Density-matrix bounds for NClN⁺ as N1–Cl–N2 bends, (10e, 9o)

The model geometry is linear, with these bond lengths in Å: each N–Cl 1.46. From there the angle N1–Cl–N2 is set to θ = 90°, 105°, 120°, 135°, 150°, 165° and 180°. At each point H is the Coulomb Hamiltonian of 10 electrons in the 9 natural orbitals of a ¹A₁ CASSCF/cc-pVDZ solution, with 10 inner orbitals (6 a₁, 1 b₁, 3 b₂) kept full. This finite model is defined by its integrals in double precision, and its lower bounds say nothing about the continuum.

Orbitals at 165° (C2v labels; main atomic weights; outer means beyond the valence shells):
1 (b₁): π(N–Cl); Cl 3p 74%, N 2p 25%
2 (a₁): in-plane π(N–Cl); Cl 3p 39%, N 2p 31%
3 (b₂): σ(N–Cl); N 2p 65%, Cl 3p 22%
4 (a₂): nonbonding π; N 2p 96%
5 (b₂): nonbonding; N 2p 94%
6 (a₁): in-plane π*(N–Cl); N 2p 78%, Cl 3p 20%
7 (b₁): π*(N–Cl); N 2p 74%, Cl 3p 25%
8 (a₁): σ*(N–Cl); N 2p 64%, Cl 3s 23%
9 (b₂): partly outer

E(θ) is H's lowest singlet eigenvalue, in millihartree (mEh) from −567.562 hartree. The correlation energy will mean its depth below the restricted Hartree–Fock solution of H that is reached from Φ, the closed-shell determinant of these orbitals with most weight in that state. How do the lower bounds hold up along this path, and do MP2 or coupled cluster fall below them?

Energy bounds are rounded outwards (lower ones down, upper ones up), and MP2, CCSD and CCSD(T) energies towards E. The bounds' gaps, and the percentages that follow, come from the printed numbers.

⟨H⟩ is linear in the one- and two-electron density matrices (the moments), so its minimum under conditions that every state obeys is a lower bound, here certified in interval arithmetic. The minimizing moments are called the optimum. With annihilators a, occupations n = a†a and their total N, ⟨B†B⟩ ≥ 0 for any linear combination B of monomials aa (D), a†a† (Q) or a†a (G). For aaa (T1) or a†aa (T2), the three-electron terms cancel in ⟨B†B + BB†⟩ ≥ 0. The moments are spin-invariant, and obey the sum rules ⟨X(N − 10)⟩ = ⟨XS_z⟩ = 0 for X = 1 or a†a.

Full CI gives the trial state Ψ (¹A₁), which is numerically exact, so the gaps below are the lower bounds' own slack.
θ | natural occupations | weight of Φ | correlation energy | E ≤
90° | 1.98 1.97 1.97 1.77 1.73 0.28 0.24 0.04 0.03 | 0.75 | 268 | −272.96
105° | 1.98 1.97 1.97 1.75 1.65 0.36 0.26 0.03 0.03 | 0.70 | 274 | −265.60
120° | 1.98 1.97 1.97 1.76 1.09 0.91 0.26 0.04 0.02 | 0.45 | 290 | −254.29
135° | 1.98 1.98 1.95 1.79 1.61 0.40 0.21 0.05 0.02 | 0.70 | 273 | −262.44
150° | 1.98 1.98 1.94 1.82 1.76 0.24 0.19 0.07 0.01 | 0.77 | 271 | −270.79
165° | 1.98 1.98 1.93 1.83 1.82 0.19 0.18 0.08 0.01 | 0.80 | 270 | −275.32
180° | 1.98 1.98 1.92 1.84 1.83 0.18 0.18 0.08 0.01 | 0.80 | 268 | −277.14

Lower bounds, with each gap as a share of the correlation energy:
θ | DQ | DQG | DQG+T1 | DQG+T1+T2
90° | −1943 (623%) | −301.1 (11%) | −289.22 (6.1%) | −276.88 (1.5%)
105° | −1985 (628%) | −297.8 (12%) | −284.05 (6.7%) | −269.44 (1.4%)
120° | −2008 (605%) | −294.0 (14%) | −276.4 (7.6%) | −258.05 (1.3%)
135° | −2053 (656%) | −298.3 (13%) | −284.1 (7.9%) | −266.18 (1.4%)
150° | −2313 (754%) | −301.0 (11%) | −290.08 (7.1%) | −274.33 (1.3%)
165° | −2433 (799%) | −303.2 (10%) | −293.49 (6.7%) | −278.62 (1.2%)
180° | −2415 (798%) | −306.0 (11%) | −295.28 (6.8%) | −280.34 (1.2%)
mean seconds | 0.1 | 0.2 | 0.5 | 4.1

Next is the DQG optimum, uncertified. An eigenvalue is the least value of a condition's mean square over B with coefficients of norm 1 (– if above −10⁻⁵). At 120° another singlet is so close that the optimum may resemble a mixture of states.
θ | DQG gap | largest difference from Ψ's occupations | T1 eigenvalue | T2 eigenvalue | gap closed by T1
90° | 28.14 | 0.037 | −0.023 | −0.040 | 42%
105° | 32.2 | 0.065 | −0.030 | −0.040 | 43%
120° | 39.71 | 0.094 | −0.021 | −0.030 | 44%
135° | 35.86 | 0.098 | −0.021 | −0.031 | 40%
150° | 30.21 | 0.053 | −0.020 | −0.033 | 36%
165° | 27.88 | 0.027 | −0.016 | −0.025 | 35%
180° | 28.86 | 0.028 | −0.015 | −0.023 | 37%

At 120°, where the DQG gap is largest in mEh, Ψ has the leading weights |222220000⟩ 0.451, |222202000⟩ 0.363, |222111100⟩ 0.054 (digits are occupations of that point's natural orbitals, in order). The DQG optimum violates T1, for example on orbitals 1 [π(N–Cl)], 4 [nonbonding π] and 7 [π*(N–Cl)]. For B = a₇↑a₄↑a₁↑ (braces are anticommutators), {B†, B} = n₁↑n₄↑n₇↑ + (1−n₁↑)(1−n₄↑)(1−n₇↑) = 1 − n₁↑ − n₄↑ − n₇↑ + n₁↑n₄↑ + n₁↑n₇↑ + n₄↑n₇↑ has the mean 0.019 in Ψ, but −0.009 in that optimum. Alone, this inequality gives E ≥ −293.8, closing 0.5% of the gap.

That optimum also violates T2, for example on orbitals 1 [π(N–Cl)], 3 [σ(N–Cl)], 4 [nonbonding π], 7 [π*(N–Cl)] and 9 [σ*(N–Cl)]. Take B₁ = a†₃↓a₄↑a₁↑ and B₂ = a†₉↓a₇↑a₄↑.
rounded mean of | Ψ | DQG
{B₁†, B₁} = n₁↑(1−n₃↓)n₄↑ + (1−n₁↑)n₃↓(1−n₄↑) = n₃↓ − n₁↑n₃↓ + n₁↑n₄↑ − n₃↓n₄↑ | 0.010 | 0.010
{B₂†, B₂} = n₄↑n₇↑(1−n₉↓) + (1−n₄↑)(1−n₇↑)n₉↓ | 0.024 | 0.000
{B₁†, B₂} = −[n₄↑ + (1−n₄↑)]a†₁↑a†₉↓a₇↑a₃↓ = −a†₁↑a†₉↓a₇↑a₃↓ | −0.004 | −0.010
In the last column B₂ has a mean square of about zero, which by Cauchy–Schwarz leaves no room for such a cross term. For B = B₁ + B₂, ⟨B†B + BB†⟩ = 0.010 + 0.000 − 2×0.010 = −0.010, against 0.026 in Ψ. Alone, this 2×2 block gives E ≥ −293.8, closing 0.5% of the gap.

At 165°, Ψ has the leading weights |222220000⟩ 0.797, |222202000⟩ 0.043, |222111100⟩ 0.038. The DQG optimum violates T1, for example on orbitals 2 [in-plane π(N–Cl)], 6 [in-plane π*(N–Cl)], 8 [σ*(N–Cl)] and 9 [partly outer]. Take B₁ = a₉↑a₆↑a₂↑ and B₂ = a₉↑a₈↑a₂↑.
rounded mean of | Ψ | DQG
{B₁†, B₁} = n₂↑n₆↑n₉↑ + (1−n₂↑)(1−n₆↑)(1−n₉↑) = 1 − n₂↑ − n₆↑ − n₉↑ + n₂↑n₆↑ + n₂↑n₉↑ + n₆↑n₉↑ | 0.0069 | 0.0051
{B₂†, B₂} = n₂↑n₈↑n₉↑ + (1−n₂↑)(1−n₈↑)(1−n₉↑) | 0.0029 | 0.0024
{B₁†, B₂} = [n₂↑n₉↑ − (1−n₂↑)(1−n₉↑)]a†₆↑a₈↑ = −(1 − n₂↑ − n₉↑)a†₆↑a₈↑ | 0.0037 | 0.0074
In the last column the cross term's size exceeds the Cauchy–Schwarz limit √(0.0051×0.0024) = 0.0035. For B = B₁ − B₂, ⟨B†B + BB†⟩ = 0.0051 + 0.0024 − 2×0.0074 = −0.0073, against 0.0024 in Ψ. Alone, this 2×2 block gives E ≥ −302.7, closing 1.8% of the gap.

That optimum also violates T2, for example on orbitals 5 [nonbonding], 6 [in-plane π*(N–Cl)] and 7 [π*(N–Cl)]. Take B₁ = a†₇↑a₆↑a₅↑ and B₂ = a†₇↓a₆↑a₅↓.
rounded mean of | Ψ | DQG
{B₁†, B₁} = n₅↑n₆↑(1−n₇↑) + (1−n₅↑)(1−n₆↑)n₇↑ = n₇↑ + n₅↑n₆↑ − n₅↑n₇↑ − n₆↑n₇↑ | 0.013 | 0.010
{B₂†, B₂} = n₅↓n₆↑(1−n₇↓) + (1−n₅↓)(1−n₆↑)n₇↓ | 0.019 | 0.006
{B₁†, B₂} = −[n₆↑ + (1−n₆↑)]a†₅↑a†₇↓a₇↑a₅↓ = −a†₅↑a†₇↓a₇↑a₅↓ | −0.006 | −0.013
In the last column the cross term's size exceeds the Cauchy–Schwarz limit √(0.010×0.006) = 0.008. For B = B₁ + B₂, ⟨B†B + BB†⟩ = 0.010 + 0.006 − 2×0.013 = −0.010, against 0.020 in Ψ. Alone, this 2×2 block gains next to nothing.

At 180°, Ψ has the leading weights |222220000⟩ 0.801, |222111100⟩ 0.036, |222200200⟩ 0.036. The DQG optimum violates T1, for example on orbitals 2 [π(N–Cl)], 7 [π*(N–Cl)], 8 [σ*(N–Cl)] and 9 [partly outer]. Take B₁ = a₉↑a₈↑a₂↑ and B₂ = a₉↑a₇↑a₂↑.
rounded mean of | Ψ | DQG
{B₁†, B₁} = n₂↑n₈↑n₉↑ + (1−n₂↑)(1−n₈↑)(1−n₉↑) = 1 − n₂↑ − n₈↑ − n₉↑ + n₂↑n₈↑ + n₂↑n₉↑ + n₈↑n₉↑ | 0.0063 | 0.0069
{B₂†, B₂} = n₂↑n₇↑n₉↑ + (1−n₂↑)(1−n₇↑)(1−n₉↑) | 0.0040 | −0.0002
{B₁†, B₂} = [n₂↑n₉↑ − (1−n₂↑)(1−n₉↑)]a†₈↑a₇↑ = −(1 − n₂↑ − n₉↑)a†₈↑a₇↑ | 0.0042 | 0.0069
The last column's −0.0002 for B₂ is already impossible, and the cross term makes it worse. For B = B₁ − B₂, ⟨B†B + BB†⟩ = 0.0069 − 0.0002 − 2×0.0069 = −0.0071, against 0.0019 in Ψ. Alone, this 2×2 block, the better of two tried, gives E ≥ −305.5, closing 1.7% of the gap.

MP2, CCSD (iterated from the CISD amplitudes) and CCSD(T) are floating-point values for the same H, on the restricted Hartree–Fock solution that Φ relaxes to. A value below a lower bound is marked with the first rung that shows it. Unmarked values lie above E.
θ | HOMO–LUMO gap (hartree) | MP2 | CCSD | CCSD(T)
90° | 0.41 | −296.6 < DQG+T1 | −256.6 | −265.2
105° | 0.38 | −284.0 < DQG+T1+T2 | −247.5 | −259.1
120° | 0.34 | −228.4 | −227.7 | −260.0 < DQG+T1+T2
135° | 0.36 | −292.3 < DQG+T1 | −241.1 | −256.0
150° | 0.40 | −327.6 < DQG | −252.4 | −262.9
165° | 0.43 | −341.4 < DQG | −257.4 | −267.2
180° | 0.47 | −340.3 < DQG | −258.8 | −269.3
MP2 is below this H's exact energy at 90°, 105°, 135°, 150°, 165° and 180°, at 165° by at least −278.62 − (−341.4) = 62.78 mEh (23% of the correlation energy). CCSD(T) is below this H's exact energy at 120°, by at least −258.05 − (−260.0) = 1.95 mEh (0.67% of the correlation energy).

One point's lower bound and another's upper bound enclose E(120°) − E(180°), which the trial energies put at 22.85.
conditions | at least | at most | width over that
DQG | −294.0 − (−277.14) = −16.86 | −254.29 − (−306.0) = 51.71 | 300%
DQG+T1 | −276.4 − (−277.14) = 0.74 | −254.29 − (−295.28) = 40.99 | 176%
DQG+T1+T2 | −258.05 − (−277.14) = 19.09 | −254.29 − (−280.34) = 26.05 | 30%
Even the last rung cannot show that 180° is lower than 165°.